Temple and Lehmann bounds for a string-breaking potential for bottomonium in the p wave

In the continuum in three dimensions, H = −0.2∇² + V(r), in GeV and GeV⁻¹, for two quarks of mass 5, with V(r) = −0.5/r + (1 − e^(−0.2r)). Bound the lowest level E with ℓ = 1, using N-term polynomials in r times r² e^(−1.25r) or in r² times r² e^(−0.25r²) as reduced radial functions. Errors are relative to the binding energy below V(∞) = 1.

Bounds are rounded outwards (lower ones down, upper ones up), and Temple's parameter ρ is rounded down. Errors and the gap come from the printed numbers.

Temple's bound, E ≥ ⟨H⟩ − σ²/(ρ − ⟨H⟩) with σ² = ⟨H²⟩ − ⟨H⟩², follows from (H − E)(H − ρ) ≥ 0. It needs a ρ above ⟨H⟩ and no higher than the rest of this sector's spectrum. Interval arithmetic shows V ≥ 0.7298 − 1.344/r. That Coulomb potential, a constant plus 0.2[−b/r] with b = 6.72, adds 0.2[−b²/(2n + 4)²] to that constant for n nodes. It therefore has its second level at 0.7298 + 0.2[−(6.72/6)²] ≈ 0.4789, so take ρ = 0.47. For reference, node counting gives 0.312105677 < E < 0.312105678. The tables give the N-term Ritz upper bound, that state's variance and Temple bound, and Lehmann's lower bound. Brackets give errors from the middle of the node count's interval.

For u = r² e^(−1.25r), Hu/u = 0.5/r + 0.6875 − e^(−0.2r). ⟨1/r⟩ = 5/8 = 0.625 and ⟨e^(−0.2r)⟩ = 9765625/14348907 ≈ 0.680583, so ⟨H⟩ ≈ 0.319417. The square is 0.25/r² + 0.6875/r + 0.47265625 − e^(−0.2r)/r − 1.375e^(−0.2r) + e^(−0.4r), so ⟨H²⟩ ≈ 0.1302083 + 0.4296875 + 0.4726563 − 0.4593937 − 0.9358019 + 0.4761130 ≈ 0.1134695 and σ² ≈ 0.011442. Temple subtracts 0.011442/0.15058 ≈ 0.07599.
With u normalized and ru added, the matrices of 1, H and H² are S ≈ [[1, 2], [2, 4.8]], H ≈ [[0.319417, 0.614661], [0.614661, 1.69925]] and G ≈ [[0.11347, 0.171537], [0.171537, 0.667683]]. From the unrounded entries, Ritz's equation is λ² − 0.967255λ + 0.206200 ≈ 0. Lehmann's bound, the best Temple bound in the span, is the root below ρ of det(G − ρH − λ(H − ρS)), here λ² − 1.64623λ + 0.407635 ≈ 0.
N | Ritz | its σ² | its Temple bound | Lehmann
1 | 0.3195 (1.1%) | 0.0114 | 0.243 (10%) | 0.243 (10%)
2 | 0.3173 (0.76%) | 0.00565 | 0.280 (4.7%) | 0.3036 (1.2%)
3 | 0.312351 (0.036%) | 0.000150 | 0.31139 (0.10%) | 0.31150 (0.088%)
4 | 0.312158 (0.0076%) | 0.000216 | 0.3107 (0.20%) | 0.31158 (0.076%)
6 | 0.3121074 (0.00025%) | 2.65×10⁻⁶ | 0.312090 (0.0023%) | 0.3120985 (0.0010%)
8 | 0.312105761 (0.000012%) | 5.87×10⁻⁷ | 0.3121020 (0.00053%) | 0.3121045 (0.00017%)
At N = 8 (80 ms), the Ritz state's innermost 1% of probability carries 80% of σ², and its outermost 1% carries 4%. The node count's ρ = 0.568 would take Lehmann's bound to 0.31210511 (0.000082%).

For u = r² e^(−0.25r²), Hu/u = −0.5/r + 1.5 − 0.05r² − e^(−0.2r). ⟨1/r⟩ = 2√2/(3√π) ≈ 0.531923, ⟨r²⟩ = 5 and ⟨e^(−0.2r)⟩ ≈ 0.659527, so ⟨H⟩ ≈ 0.324512. The square is 0.25/r² − 1.5/r + 2.25 + 0.05r − 0.15r² + 0.0025r⁴ + e^(−0.2r)/r − 3e^(−0.2r) + 0.1r²e^(−0.2r) + e^(−0.4r), so ⟨H²⟩ ≈ 0.0833333 − 0.7978846 + 2.2500000 + 0.1063846 − 0.7500000 + 0.0875000 + 0.3685763 − 1.9785799 + 0.3029153 + 0.4428778 ≈ 0.115123 and σ² ≈ 0.009815. Temple subtracts 0.009815/0.1455 ≈ 0.06746.
Adding r²u gives S ≈ [[1, 5], [5, 35]], H ≈ [[0.324512, 1.657], [1.657, 14.6526]] and G ≈ [[0.115123, 0.593786], [0.593786, 7.11377]]. From the unrounded entries, Ritz's equation is λ² − 0.944047λ + 0.200928 ≈ 0. Lehmann's is λ² − 1.01595λ + 0.195291 ≈ 0.
N | Ritz | its σ² | its Temple bound | Lehmann
1 | 0.325 (1.9%) | 0.00981 | 0.257 (8.0%) | 0.257 (8.0%)
2 | 0.325 (1.9%) | 0.01005 | 0.255 (8.3%) | 0.257 (8.0%)
3 | 0.3157 (0.52%) | 0.00589 | 0.277 (5.1%) | 0.285 (3.9%)
4 | 0.3149 (0.41%) | 0.00529 | 0.280 (4.7%) | 0.286 (3.8%)
6 | 0.3133 (0.17%) | 0.00348 | 0.291 (3.1%) | 0.294 (2.6%)
8 | 0.31269 (0.085%) | 0.00252 | 0.296 (2.3%) | 0.298 (2.1%)
At N = 8 (1.4 s), the Ritz state's innermost 1% of probability carries 70% of σ², and its outermost 1% carries 3%.

With ρ = 0.47, the tables give at best 0.3121045 ≤ E ≤ 0.312105761, a gap of 0.00018%.